Relaxation rate of a kinetically constrained spin chain

In equilibrium the sites of an infinite chain independently hold 0 or 1, with probabilities 1/4 and 3/4. Site i is redrawn at rate 1 in the surroundings 0·10, 0·11, 1·00, 1·11 (the dot is site i), and is frozen otherwise. Bound the generator's gap Δ.

All bounds are rounded outwards (lower ones down, upper ones up). The percentage width comes from the printed bounds.

Minus the generator is H = Σhᵢ, where hᵢ = g(1 − average over site i), and the rate g depends on the context, which is written with a dot for that site. A site with 11 on its right is always mobile, so that string can spread to free any site, and only constants are invariant.

On 2 free sites (in parentheses) between fixed ones, the nonzero blocks of H are
0(00,01,11)10 (and 2 more with this spectrum): [[3,−3,0], [−1,4,−3], [0,−1,1]]/4, characteristic polynomial x(16x² − 32x + 13), eigenvalues 0, (4 − √3)/4, (4 + √3)/4
0(00,01,10,11)11 (and 1 more with this spectrum): [[3,−3,0,0], [−1,4,0,−3], [0,0,3,−3], [0,−1,−1,2]]/4, eigenvalues 0, 1/2, 1, 3/2
0(01,10,11)00: [[3,0,−3], [0,3,−3], [−1,−1,2]]/4, eigenvalues 0, 3/4, 5/4
0(01,11)01 (and 1 more with this spectrum): [[3,−3], [−1,1]]/4, eigenvalues 0, 1

On 3 free sites, the slowest blocks of H are
0(000,001,011,100,101,111)10: [[3,−3,0,0,0,0], [−1,4,−3,0,0,0], [0,−1,4,0,0,−3], [0,0,0,3,−3,0], [0,0,0,−1,4,−3], [0,0,−1,0,−1,2]]/4, characteristic polynomial x(x − 1)(16x² − 32x + 9)(16x² − 32x + 13), eigenvalues 0, (4 − √7)/4, (4 − √3)/4, 1, (4 + √3)/4, …
0(000,001,010,011,100,101,110,111)11: [[3,−3,0,0,0,0,0,0], [−1,4,0,−3,0,0,0,0], [0,0,6,−3,0,0,−3,0], [0,−1,−1,5,0,0,0,−3], [0,0,0,0,3,−3,0,0], [0,0,0,0,−1,4,0,−3], [0,0,−1,0,0,0,4,−3], [0,0,0,−1,0,−1,−1,3]]/4, characteristic polynomial x(2x − 1)(x − 1)²(2x − 3)²(4x² − 10x + 3), eigenvalues 0, (5 − √13)/4, 1/2, 1 (×2), 3/2 (×2), …
1(000,001,010,011,100,110,111)00: [[3,0,0,0,−3,0,0], [0,3,0,−3,0,0,0], [0,0,3,−3,0,0,0], [0,−1,−1,5,0,0,−3], [−1,0,0,0,4,−3,0], [0,0,0,0,−1,4,−3], [0,0,0,−1,0,−1,2]]/4, characteristic polynomial x(4x − 3)(1024x⁵ − 5376x⁴ + 10432x³ − 9168x² + 3580x − 495), eigenvalues 0, 0.317, 0.522, 3/4, 1.02, …

Upper bounds. A test function Σₓe^(ikx)uₓ gives Δ ≤ f/S, its Dirichlet form over its variance, per site. Below, [w] is 1 where the string w occurs and 0 elsewhere. For u = [101010] at k = π, f sums probability × rate × |change|² over one direction of each move that contributes: 10101(1→0)00 81/65536 × 1/4 × 1; 10101(1→0)11 729/65536 × 1/4 × 1. S is the Fourier sum of the covariances at all distances, and both come from unrounded values. The best few distinct bounds from each length of string, with k the best multiple of π/2 or π/3 for each u:
u | mean | covariance at distance 0, 1, … | k | S | f | Δ ≤
[0] | 1/4 | 3/16 | 0 | 3/16 | 63/512 | 21/32
[00] | 1/16 | 15/256, 3/256 | 0 | 21/256 | 45/1024 | 15/28
[10] | 3/16 | 39/256, −9/256 | π | 57/256 | 117/1024 | 39/76
[010] | 3/64 | 183/4096, −9/4096, 27/4096 | π | 255/4096 | 63/2048 | 42/85
[110] | 9/64 | 495/4096, −81/4096, −81/4096 | π/2 | 657/4096 | 171/2048 | 38/73
[1010] | 9/256 | 0.0339, −81/65536, 351/65536, −81/65536 | π | 3249/65536 | 135/8192 | 120/361
[01010] | 9/1024 | 0.00871, −0.0000772, 0.00157, −0.0000772, … | π | 0.01263 | 189/32768 | 0.457
[101010] | 27/4096 | 0.00655, −0.0000435, 0.00119, −0.0000435, … | π | 0.00957 | 0.00309 | 0.323
Optimizing u on 2, 3, 7, 9 sites (2, 4, 64, 256 parameters, 0.4 s) gives Δ ≤ 0.51313, 0.386, 0.227, 0.209 at k = π.

Lower bounds. Let εₘ be the least nonzero level of m consecutive terms with the worst fixed boundary. Terms more than 2 apart commute, so their products are ≥ 0, and ‖h‖ ≤ 1. Squaring the block and adding its translates, as Knabe did, then gives Δ ≥ (mεₘ − 2²)/(m − 2), which no length below makes positive. More flexibly, a semidefinite program makes Σᵢⱼhᵢhⱼ/(m − |i − j|) − γΣhᵢ/m + Y⊗1 − 1⊗Y ≥ 0 on the block, where Y acts on the excited states of m − 1 terms, within each class of strings that they connect. Over all translates Y cancels and only distant products are missing, so H² ≥ γH and Δ ≥ γ.
m | largest matrix | εₘ ≥ | that boundary | unknowns in Y | γ | seconds
3 | 8 | 0.3174 | 1…00 | 26 | fails (≈ −0.082) | 0.04
4 | 16 | 0.2743 | 1…00 | 135 | 0.0456 | 0.1
5 | 32 | 0.2435 | 0…10 | 615 | 0.140 | 0.4
6 | 64 | 0.2251 | 1…00 | 2618 | 0.152 | 6
7 | 128 | 0.2124 | 1…00 | – | not run | 0.06
8 | 256 | 0.2036 | 1…00 | – | not run | 0.2

What mattered at m = 5. Each version of that inequality is limited by a worst block state (uncertified), whose products at distance 0, 1, … add up to about the best γ, in units of its energy. With Y = 0 it has 27, 1, 51, 5, 16% of its energy on successive terms, whereas Y forces equal shares.
version | % of its energy in the leading contexts | products by distance | γ
Y = 0 | 1·11: 75, 1·00: 18, 0·10: 6, 0·11: 1 | 1.000, −0.142, −0.993, 0.002, 0.023 | none
no products beyond distance 2 | 1·11: 86, 1·00: 7, 0·11: 6, 0·10: 1 | 1.000, −0.144, −0.874 | none
full | 1·11: 85, 1·00: 9, 0·11: 4, 0·10: 2 | 1.000, −0.131, −0.775, 0.023, 0.022 | 0.140

So 0.152 ≤ Δ ≤ 0.209, a width of 27% of the upper bound.